Vibrational levels v = 0 to 8 of ²⁴Mg³¹P

The ⁴Σ⁻ state of ²⁴Mg³¹P, not rotating and with electron spin ignored, is modelled in cm⁻¹ on the whole line by

H = −2.806 d²/dx² + V, V = 7650y² + 200y³ − 1000y⁴ − 600y⁵ + 900y⁶, y = 1 − e⁻ˣ < 1.

Here x = 1.5(r − 2.561) for a bond length r in Å, and the reduced mass 13.518 u gives the kinetic coefficient K = 2.806. V was fitted to B3LYP/def2-TZVPP energies from 2.25 to 3.16 Å (rms error 2 cm⁻¹ about its unrounded minimum) and made to keep a single well outside that range; the rounded numbers define H.

Enclose the eigenvalues E₀ < … < E₈. Could a single Morse curve have these 9 levels? All claims are about this model, not about experiment.

Bounds, including derived ones and any figure marked "at least", are rounded outwards (lower ones down, upper ones up). Unless stated otherwise, widths and differences come from the printed numbers.

A lower bound on E₈ from a trial function needs one on E₉ first. The Morse curve M = 7150y² lies under V, since V − M ≈ 500y² + 200y³ − 1000y⁴ − 600y⁵ + 900y⁶ is never negative for y ≤ 1 (Sturm's theorem). Its levels, 283.2871(v + ½) − 2.806(v + ½)², are lower bounds by the min–max principle: E₀ ≥ 140.9, E₁ ≥ 418.6, E₂ ≥ 690.6, E₃ ≥ 957.1, E₄ ≥ 1217.9, E₅ ≥ 1473.1, E₆ ≥ 1722.8, E₇ ≥ 1966.8, E₈ ≥ 2205.2 and E₉ ≥ 2437.9.

As trial functions take φ_v = exp(−(51.04 − v)x − 51.5e⁻ˣ) L_v^(102.08 − 2v)(103e⁻ˣ), with L a Laguerre polynomial. They are the eigenfunctions of a Morse curve close to 7442.2(y + 0.000777)², and their mean energies ε and variances σ² are rational. Kato's inequalities, ε − σ²/(β − ε) ≤ E_v ≤ ε + σ²/(ε − α) for E_(v−1) ≤ α < ε < β ≤ E_(v+1), pass each level's best bound so far to its neighbour. Going down, the first step is 2260.3804 − 41.250/(2437.9 − 2260.3804) for E₈. Going up from E₀ ≤ 145.577, the first step is 432.1620 + 8.961/286.585 for E₁.

v | ε | σ² | lower | upper
0 | 145.5770 | 4.892 | 145.559 | 145.577
1 | 432.1620 | 8.961 | 432.130 | 432.194
2 | 712.3060 | 15.90 | 712.247 | 712.363
3 | 986.0552 | 20.84 | 985.977 | 986.132
4 | 1253.4544 | 21.94 | 1253.370 | 1253.537
5 | 1514.5462 | 20.15 | 1514.467 | 1514.624
6 | 1769.3719 | 18.86 | 1769.295 | 1769.446
7 | 2017.9707 | 23.54 | 2017.873 | 2018.066
8 | 2260.3804 | 41.250 | 2260.148 | 2260.551

Lehmann's method uses all functions at once: if (H − λ)(H − 2437.9) is negative on a j-dimensional space, at least j levels lie between λ and 2437.9, and as at most 9 lie below that, E_(9−j) > λ. Take exp(−(43.04 + k)x − 51.5e⁻ˣ) for k = 0, …, N − 1, which span φ₀ to φ₈ at N = 9. With Ritz values from above, the widths for some of the levels, in parts per million of the fundamental (286.6 cm⁻¹), are as follows. The first row is the table above, and the others are taken before rounding. Only the first row's time includes optimizing the exponents.

functions | E₀ | E₁ | E₄ | E₆ | E₇ | E₈ | time
one each | 63 | 220 | 580 | 530 | 670 | 1400 | 900 ms
N = 9 | <0.001 | 0.0028 | 8.4 | 52 | 150 | 650 | 10 ms
N = 13 | <0.001 | <0.001 | <0.001 | 0.48 | 6.9 | 280 | 10 ms
N = 17 | <0.001 | <0.001 | <0.001 | <0.001 | 0.0012 | 0.16 | 20 ms

For v = 4 and 5, ε is provably below E_v (by up to 0.0054), so the mean alone would have been a false upper bound. The best of these enclosures for ²⁴Mg³¹P, rounded outwards, are:

v | E_v | E_v − 2E_(v−1) + E_(v−2)
0 | [145.56842, 145.56843] | –
1 | [432.14706, 432.14707] | –
2 | [712.29352, 712.29353] | [−6.43220, −6.43216]
3 | [986.05002, 986.05003] | [−6.38998, −6.38994]
4 | [1253.45665, 1253.45666] | [−6.34989, −6.34985]
5 | [1514.55157, 1514.55158] | [−6.31173, −6.31169]
6 | [1769.37116, 1769.37117] | [−6.27535, −6.27531]
7 | [2017.95029, 2017.95030] | [−6.24048, −6.24044]
8 | [2260.32247, 2260.32253] | [−6.20697, −6.20688]

A Morse spectrum has equal second differences, so these levels are not one. Extrapolating it from the lowest three gives 28E₂ − 48E₁ + 21E₀ for v = 8. That lies in [2258.09602, 2258.09699], and is too low by at least 2.2 cm⁻¹.

Gaps and ratios use the printed bounds unless stated. Intermediate decimals and uncertified values are each rounded from full precision.